The saturation field of the ionic Hubbard model on the square lattice

Spin-½ electrons move on an infinite two-dimensional lattice with sites A and B in each cell. Each cell's bonds, with the far end's cell offset in brackets, are A–B, B–A(1,0), B–A(0,1), B–A(1,1). Each site has four bonds.

  H = −Σ_bonds t T_ij + Σ_sites [U d_i + ε n_i],

with T_ij = Σ_σ (c†_iσ c_jσ + h.c.), n_i = n_i↑ + n_i↓ and d_i = n_i↑ n_i↓. Here t = 1 and U = 2; ε = −3 on A; ε = 3 on B. There is n = 1 electron per site. A field adds −ω times the total Sᶻ. What is the least ω = ω_c at which the state with all spins up is a ground state?

Bounds are rounded outwards (lower ones down, upper ones up), and Lanczos's values of Δ up; a tiny safety margin can shift even round values. Percentages come from the printed bounds.

A lower bound on ω_c. The polarized state cannot hop, and is an eigenstate of H with energy 0 per site. If one flipped spin changes H by Δ, a dilute gas of them wins for ω < −Δ. Apply S⁻_A − S⁻_B, summed over the cells R with phase exp(ik·R) at k = (0, 0). Lanczos's recursion from this state has the diagonal elements 0, 2, 2, 2, 2 and squared couplings 16, 56, 38/7, 8378/133. Two vectors give Δ = 1 − √(1 + 16) ≤ −3.1231, and further ones −6.7597, −6.9792 and −7.4982.
A larger basis has every configuration, up to translation, that H reaches in a few steps from a flip within one site. With 122 of them, the lowest Δ is about −7.668 at k = (0, 0), −7.238 at (0, π/2), −6.135 at (0, π), −7.289 at (π/3, π/3), −6.349 at (2π/3, 2π/3), −5.964 at (π, π/2) and −5.861 at (π, π). At k = (0, 0) the proved bounds are:
steps | configurations | ω_c is at least
1 | 10 | 5.5971
2 | 26 | 6.7597
3 | 50 | 7.2697
4 | 82 | 7.5246
6 | 170 | 7.7557
9 | 362 | 7.8811
12 | 626 | 7.9304
The flip can also fall apart. A hole at k = (0, 0) changes H by at most −5.0000, and a distant down electron at k = (0, 0) by at most −3.0000, so ω_c ≥ 8, which is better.

An upper bound. Spread the terms of one cell of H − ωSᶻ − μ Σ n_i over equivalent places in a cluster operator h. The whole is then a positive sum of symmetric copies of h, so if all spins up is lowest in each, it is an exact ground state. The table has the least ω for which this was proved, with each type of term's total shared equally and with the shares optimized. Sites are named by position, so B10 is site B of cell (1,0).
row | sites | bonds | equal weights | optimized | excess over 8 | seconds
(a) | A00 B00 | 1 | 8.710 | 8.710 | 8.9% | <0.1
(b) | A00 B00 A01 | 2 | 8.417 | 8.417 | 5.2% | <0.1
(c) | B00 A01 B01 A11 | 4 | 8.376 | 8.376 | 4.7% | <0.1
(d) | A00 B00 A01 A10 | 3 | 8.295 | 8.295 | 3.7% | 0.1
(e) | A00 B00 A01 B01 A11 | 5 | 8.613 | 8.275 | 3.4% | 0.3
(f) | A00 B00 A01 A10 A11 | 4 | 8.228 | 8.228 | 2.9% | 0.1
(g) | B00 A01 B01 A10 B10 A11 | 7 | 8.519 | 8.257 | 3.2% | 0.7
(h) | A00 B00 A01 B01 A10 A11 | 6 | 8.782 | 8.216 | 2.7% | 0.8
(i) | A00 B00 A01 B01 A10 B10 A11 | 8 | 8.879 | 8.205 | 2.6% | 3

Row (a), with sites numbered from 1 as listed, has bonds 12. At ω = 8.71 and μ = 0.653, take
  h = −4 T_12 + 2 d_1 + 2 d_2 − 3.653 n_1 + 2.347 n_2 − 8.71 Sᶻ_1 − 8.71 Sᶻ_2.
All spins up has −10.016. With Sᶻ lower by ½, 1, 3/2, … the lowest levels exceed that by about 0.008, 0.0004, 8.72, 17.42. So ω_c ≤ 8.71.

Row (b) has bonds 12 23. At ω = 8.42 and μ = 1.208, take
  h = −4(T_12 + T_23)/2 + 2(d_1 + d_3)/2 + 2 d_2 − 4.208(n_1 + n_3)/2 + 1.792 n_2 − 8.42(Sᶻ_1 + Sᶻ_3)/2 − 8.42 Sᶻ_2.
All spins up has −10.836. The levels exceed that by about 0.001, 0.003, 0.83, 4.10, 9.72, 16.84. So ω_c ≤ 8.42. The table's 8.417 has a separate certificate, not shown, with less rounded coefficients.

Row (d) has bonds 12 23 24. At ω = 8.3 and μ = 1.147, take
  h = −4(T_12 + T_23 + T_24)/3 + 2(d_1 + d_3 + d_4)/3 + 2 d_2 − 4.147(n_1 + n_3 + n_4)/3 + 1.853 n_2 − 8.3(Sᶻ_1 + Sᶻ_3 + Sᶻ_4)/3 − 8.3 Sᶻ_2.
All spins up has −10.594. The levels exceed that by about 0.001, 0.003, 0.57, 1.14, 3.26, 5.38, 9.81, 16.60. So ω_c ≤ 8.3. The table's 8.295 has a separate certificate.

Row (f) has bonds 12 23 24 25. At ω = 8.23 and μ = 1.114, take
  h = −4(T_12 + T_23 + T_24 + T_25)/4 + 2(d_1 + d_3 + d_4 + d_5)/4 + 2 d_2 − 4.114(n_1 + n_3 + n_4 + n_5)/4 + 1.886 n_2 − 8.23(Sᶻ_1 + Sᶻ_3 + Sᶻ_4 + Sᶻ_5)/4 − 8.23 Sᶻ_2.
All spins up has −10.458. The levels exceed that by about 0.0003, 0.001, 0.43, 0.87, 1.31, 2.88, 4.44, 6.01, 9.85, 16.46. So ω_c ≤ 8.23. The table's 8.228 has a separate certificate.

Row (i) is best, and equal weights reach only 8.228. Result: 8 ≤ ω_c ≤ 8.205. So no larger complex can lie more than 0.205 per flip below the best of the trial states. The upper bound comes from row (i), by a separate certificate that is not shown.